Weighted Anderson clusters for the spin-½ Heisenberg chain of linked squares

Each cell n ∈ ℤ has spins aₙ, bₙ, cₙ and dₙ of length ½ (ħ = 1), and

H = Σₙ [aₙ·bₙ + aₙ·cₙ + bₙ·dₙ + cₙ·dₙ + 2 dₙ·aₙ₊₁].

Bound the ground-state energy per cell, e, by sharing each coupling among its copies in a finite cluster, equally and then optimally.

Gaps and percentage ranges come from the printed, rounded bounds, and the ranges are rounded outwards (lower ends down, upper ends up).

If the translates of K add up to H, then e is at least K's lowest level. All bounds are verified and rounded outwards. On the consecutive sites a₁, b₁, c₁, d₁, a₂ (written a₁…a₂), equal shares give

K = a₁·b₁ + a₁·c₁ + b₁·d₁ + c₁·d₁ + 2 d₁·a₂.

The sectors of K begin at −2.747 for total spin ½ (5 multiplets), −1.355 for 3/2 (4) and 1.5 for 5/2 (1). The lowest is a root of 8λ³ + 28λ² + 14λ − 7. So e ≥ −2.747.

On a₁…a₃, equal shares give

K = (1/2) (a₁·b₁ + a₂·b₂ + a₁·c₁ + a₂·c₂ + b₁·d₁ + b₂·d₂ + c₁·d₁ + c₂·d₂) + d₁·a₂ + d₂·a₃.

The sectors of K begin at −2.574 for total spin ½ (42 multiplets), −2.286 for 3/2 (48), −1.507 for 5/2 (27), −0.136 for 7/2 (8) and 1.5 for 9/2 (1). So e ≥ −2.574.

The lowest multiplet has ⟨a₁·b₁⟩ = −0.50 and ⟨a₂·b₂⟩ = −0.39; ⟨a₁·c₁⟩ = −0.50 and ⟨a₂·c₂⟩ = −0.39; ⟨b₁·d₁⟩ = −0.39 and ⟨b₂·d₂⟩ = −0.25; ⟨c₁·d₁⟩ = −0.39 and ⟨c₂·d₂⟩ = −0.25; ⟨d₁·a₂⟩ = −0.41 and ⟨d₂·a₃⟩ = −0.63. To first order, moving part of a positive coupling to a copy with a higher mean raises the level, though the joint optimum need not follow this for every copy. Optimizing and rounding gives

K = 0.05 a₁·b₁ + 0.95 a₂·b₂ + 0.05 a₁·c₁ + 0.95 a₂·c₂ + 0.6 b₁·d₁ + 0.4 b₂·d₂ + 0.6 c₁·d₁ + 0.4 c₂·d₂ + 1.65 d₁·a₂ + 0.35 d₂·a₃.

The sectors of K begin at −2.430 for total spin ½, −2.328 for 3/2, −1.922 for 5/2, −1.121 for 7/2 and 1.5 for 9/2. So e ≥ −2.430. This cluster's −2.429 in the table below uses the shares before rounding.

Matrix-product states of bond dimension χ give e ≤ −2.193 (χ = 2), −2.378 (χ = 4), −2.3905 (χ = 8) and −2.3916 (χ = 16 to 48). For 14 of the 34 clusters tried, picked by their results, the table has the lower bound with equal shares, that level's total spin, and the bound with optimized shares. A gap is the distance to −2.3916 as a fraction of |e| ≈ 2.3916.

cluster | spins | states | equal shares | total spin | gap | optimized | gap | time
a₁…a₂ | 5 | 32 | −2.747 | ½ | 15% | −2.747 | 15% | 0.01 s
d₁…a₃ | 6 | 64 | −2.452 | 1 | 2.5% | −2.452 | 2.5% | 0.01 s
a₁…c₂ | 7 | 128 | −2.531 | ½ | 5.8% | −2.452 | 2.5% | 0.02 s
b₁…a₃ | 8 | 256 | −2.559 | 0 | 7.0% | −2.452 | 2.5% | 0.04 s
a₁…a₃ | 9 | 512 | −2.574 | ½ | 7.6% | −2.429 | 1.6% | 0.07 s
b₁…c₃ | 10 | 1024 | −2.409 | 1 | 0.73% | −2.406 | 0.60% | 0.1 s
a₁…c₃ | 11 | 2048 | −2.479 | ½ | 3.7% | −2.406 | 0.60% | 0.2 s
a₁…d₃ | 12 | 4096 | −2.583 | 0 | 8.0% | −2.406 | 0.60% | 0.8 s
b₁…a₄ | 12 | 4096 | −2.465 | 1 | 3.1% | −2.4014 | 0.41% | 0.5 s
c₁…b₄ | 12 | 4096 | −2.563 | 0 | 7.2% | −2.420 | 1.2% | 0.5 s
d₁…c₄ | 12 | 4096 | −2.465 | 1 | 3.1% | −2.4014 | 0.41% | 0.5 s
a₁…a₄ | 13 | 8192 | −2.514 | ½ | 5.1% | −2.4013 | 0.41% | 0.6 s
b₁…c₄ | 14 | 16384 | −2.408 | 0 | 0.69% | −2.4012 | 0.40% | 3 s
d₁…a₅ | 14 | 16384 | −2.450 | 1 | 2.4% | −2.3984 | 0.28% | 2 s

So −2.3984 ≤ e ≤ −2.3916. The lower bound comes from the row d₁…a₅, by a separate certificate that is not printed. Optimized, b₁…c₃ already beats the −2.408 of 14 spins with equal shares. The cluster c₁…b₄, which cuts a₁·c₁, b₁·d₁ on the left and a₄·c₄, b₄·d₄ on the right, leaves an optimized gap of 0.0284, which is 2.9 times the 0.0098 of d₁…c₄, which cuts b₁·d₁, c₁·d₁ on the left and b₄·d₄, c₄·d₄ on the right. On a₁…c₃ optimizing gains 0.073. With the rest kept equal, reweighting aₙ·bₙ, aₙ·cₙ, bₙ·dₙ and cₙ·dₙ alone recovers over 99.9% of the unrounded gain; dₙ·aₙ₊₁ alone, under 0.1%.

On d₁…a₅, the rounded shares below, listed from left to right, prove e ≥ −2.3985. This cluster's −2.3984 in the table above uses the shares before rounding. At the optimum, some state of the lowest level gives all copies of a term one mean. The means are uncertified.

term | copies' means at equal shares | new shares | common mean at the optimum | trial state
aₙ·bₙ | −0.32, −0.43, −0.43 | 0.11, 0.51, 0.38 | −0.392 | −0.393
aₙ·cₙ | −0.32, −0.43, −0.43 | 0.11, 0.51, 0.38 | −0.392 | −0.393
bₙ·dₙ | −0.43, −0.43, −0.32 | 0.38, 0.51, 0.11 | −0.392 | −0.393
cₙ·dₙ | −0.43, −0.43, −0.32 | 0.38, 0.51, 0.11 | −0.392 | −0.393
dₙ·aₙ₊₁ | −0.56, −0.32, −0.32, −0.56 | 0.11, 0.89, 0.89, 0.11 | −0.416 | −0.409

The classical energy is −1.5, so fluctuations deepen it by 59.4 to 59.9%. Linear spin-wave theory gives −2.3127, above [−2.3984, −2.3916].

With coupling J on dₙ·aₙ₊₁, the cluster a₁…a₃ has these rounded best shares. The upper bounds use χ ≤ 16.

J | equal-share bound | shares of aₙ·bₙ | aₙ·cₙ | bₙ·dₙ | cₙ·dₙ | dₙ·aₙ₊₁ | e ≥ | e ≤
0.5 | −2.034 | 0.05, 0.95 | 0.05, 0.95 | 0.35, 0.65 | 0.35, 0.65 | 0.35, 0.15 | −2.0220 | −2.0204
1 | −2.147 | 0.1, 0.9 | 0.1, 0.9 | 0.5, 0.5 | 0.5, 0.5 | 0.7, 0.3 | −2.100 | −2.088
3 | −3.152 | 0, 1 | 0, 1 | 0.75, 0.25 | 0.75, 0.25 | 2.75, 0.25 | −2.953 | −2.880
4 | −3.803 | 0, 1 | 0, 1 | 0.75, 0.25 | 0.75, 0.25 | 3.75, 0.25 | −3.553 | −3.477